Solvable potentials from below for a Hulthén potential with exponential terms

(a) A particle in three dimensions has H = −∇² + V with V = −16/(e^r − 1) − e^(−r) − 16e^(−2r) (ħ²/2m = 1). E₀ < E₁ < … are its levels among s states. Bound the first levels from below, each by its own solvable potential, and enclose the spacing E₁ − E₀.
(b) As in (a), with V = −16/(e^r − 1) − 10e^(−r) − 16e^(−2r).

Bounds are rounded outwards (lower ones down, upper ones up). Percentages and bounds on E₁ − E₀ come from the rounded numbers as printed.

(a) On u = rψ, with u(0) = 0, H acts as −u″ + Vu. Put z = 1 − e^(−r) ∈ (0, 1), so that z′ = 1 − z and V = −16/z − 1 + 33z − 16z².

By the min–max principle, V ≥ V₀ + C everywhere puts each level at least C above the matching level of V₀. The best V₀ can differ for each n.

Level n = 0. The Hulthén potential V₀ = −49/(3z) has levels eₙ = −(49/3 + (n + 1)²)²/(2n + 2)² while (n + 1)² < 49/3, and a continuum from −49/3. Since
  z(V − V₀ − 27/5) = 1/3 − 32z/5 + 33z² − 16z³ = (z − 1/10)²(1492/55 − 16z) + (147/55)(z − 16/105)² ≥ 0
min–max gives E₀ ≥ −676/9 + 27/5 = −3137/45.

Level n = 1. The Hulthén potential V₀ = −19/z has levels eₙ = −(19 + (n + 1)²)²/(2n + 2)² while (n + 1)² < 19, and a continuum from −19. Since
  z(V − V₀ − 17) = 3 − 18z + 33z² − 16z³ = (z − 3/8)²(21 − 16z) + 3/64 ≥ 0
min–max gives E₁ ≥ −529/16 + 17 = −257/16.

Level n = 2. The Hulthén potential V₀ = −61/(3z) has levels eₙ = −(61/3 + (n + 1)²)²/(2n + 2)² while (n + 1)² < 61/3, and a continuum from −61/3. Since
  z(V − V₀ − 161/8) = 13/3 − 169z/8 + 33z² − 16z³ = (z − 1/2)²(269/16 − 16z) + (3/16)(z − 5/6)² ≥ 0
min–max gives E₂ ≥ −1936/81 + 161/8 = −2447/648.

Upper bounds. The eigenvalues of H on any two-dimensional subspace, its Ritz values, lie above E₀ and E₁ in turn. Take φ = z e^(−7r/2) and the orthogonal χ = (z − 3/10)φ. Matrix elements are taken as (g, Hh) = ∫(g′h′ + Vgh). Averaging over the normalized φ², ⟨zⁿ⁺¹⟩/⟨zⁿ⟩ = (n + 3)/(n + 10), so ⟨1/z²⟩ = 36, ⟨1/z⟩ = 9/2, ⟨z⟩ = 3/10, ⟨z²⟩ = 6/55, ⟨z³⟩ = 1/22 and ⟨z⁴⟩ = 3/143. Then
  (φ, Hφ) = ⟨1/z² − 25/z + 77/4 + 33z − 16z²⟩ = 36 − 225/2 + 77/4 + 99/10 − 96/55 = −10801/220
  (φ, Hχ) = ⟨−3/(10z²) + 19/(2z) − 1451/40 + 277z/20 + 189z²/5 − 16z³⟩ = −54/5 + 171/4 − 1451/40 + 831/200 + 1134/275 − 8/11 = 3549/1100
  (χ, Hχ) = ⟨9/(100z²) − 69/(20z) + 9613/400 − 1232z/25 + 801z²/100 + 213z³/5 − 16z⁴⟩ = 81/25 − 621/40 + 9613/400 − 1848/125 + 2403/2750 + 213/110 − 48/143 = −160727/286000
  ‖χ‖² = ⟨9/100 − 3z/5 + z²⟩ = 9/100 − 9/50 + 6/55 = 21/1100
The Ritz values solve (E + 10801/220)(E + 22961/780) = 599781/1100, so E₀ ≤ −67381/1716 − √((42167/4290)² + 599781/1100) < −64.6 and E₁ ≤ −67381/1716 + √((42167/4290)² + 599781/1100) < −13.9.

So −69.8 ≤ E₀ ≤ −64.6 and −16.1 ≤ E₁ ≤ −13.9, which gives 48.5 ≤ E₁ − E₀ ≤ 55.9. Numerically (not certified) the levels are −68.38, −13.99 and −2.72, so the lower bounds −69.8, −16.1 and −3.8 miss by 2.6%, 3.9% and 2.0% of the first spacing.

(b) Put z = 1 − e^(−r) ∈ (0, 1), so that z′ = 1 − z and V = −16/z − 10 + 42z − 16z².

Level n = 0. The Hulthén potential V₀ = −49/(3z) has levels eₙ = −(49/3 + (n + 1)²)²/(2n + 2)² while (n + 1)² < 49/3, and a continuum from −49/3. Since
  z(V − V₀ + 8/3) = 1/3 − 22z/3 + 42z² − 16z³ = (z − 1/10)²(778/45 − 16z) + (968/45)(z − 19/220)² ≥ 0
min–max gives E₀ ≥ −676/9 − 8/3 = −700/9.

Level n = 1. The Hulthén potential V₀ = −19/z has levels eₙ = −(19 + (n + 1)²)²/(2n + 2)² while (n + 1)² < 19, and a continuum from −19. Since
  z(V − V₀ − 11) = 3 − 21z + 42z² − 16z³ = 16(z − 1/4)²(1 − z) + 18(z − 1/3)² ≥ 0
min–max gives E₁ ≥ −529/16 + 11 = −353/16.

Level n = 2. The Hulthén potential V₀ = −23/z has levels eₙ = −(23 + (n + 1)²)²/(2n + 2)² while (n + 1)² < 23, and a continuum from −23. Since
  z(V − V₀ − 167/8) = 7 − 247z/8 + 42z² − 16z³ = (z − 1/2)²(367/16 − 16z) + (49/16)(z − 9/14)² ≥ 0
min–max gives E₂ ≥ −256/9 + 167/8 = −545/72.

Upper bounds. Take φ = z e^(−7r/2) and the orthogonal χ = (z − 3/10)φ. Averaging over the normalized φ², ⟨zⁿ⁺¹⟩/⟨zⁿ⟩ = (n + 3)/(n + 10), so ⟨1/z²⟩ = 36, ⟨1/z⟩ = 9/2, ⟨z⟩ = 3/10, ⟨z²⟩ = 6/55, ⟨z³⟩ = 1/22 and ⟨z⁴⟩ = 3/143. Then
  (φ, Hφ) = ⟨1/z² − 25/z + 41/4 + 42z − 16z²⟩ = 36 − 225/2 + 41/4 + 63/5 − 96/55 = −12187/220
  (φ, Hχ) = ⟨−3/(10z²) + 19/(2z) − 1343/40 + 43z/20 + 234z²/5 − 16z³⟩ = −54/5 + 171/4 − 1343/40 + 129/200 + 1404/275 − 8/11 = 1869/550
  (χ, Hχ) = ⟨9/(100z²) − 69/(20z) + 9289/400 − 4307z/100 − 639z²/100 + 258z³/5 − 16z⁴⟩ = 81/25 − 621/40 + 9289/400 − 12921/1000 − 1917/2750 + 129/55 − 48/143 = −191849/286000
  ‖χ‖² = ⟨9/100 − 3z/5 + z²⟩ = 9/100 − 9/50 + 6/55 = 21/1100
The Ritz values solve (E + 12187/220)(E + 27407/780) = 166341/275, so E₀ ≤ −77677/1716 − √((21727/2145)² + 166341/275) < −71.8 and E₁ ≤ −77677/1716 + √((21727/2145)² + 166341/275) < −18.6.

So −77.8 ≤ E₀ ≤ −71.8 and −22.1 ≤ E₁ ≤ −18.6, which gives 49.7 ≤ E₁ − E₀ ≤ 59.2. Numerically (not certified) the levels are −75.93, −18.82 and −5.13, so the lower bounds −77.8, −22.1 and −7.6 miss by 3.3%, 5.7% and 4.3% of the first spacing.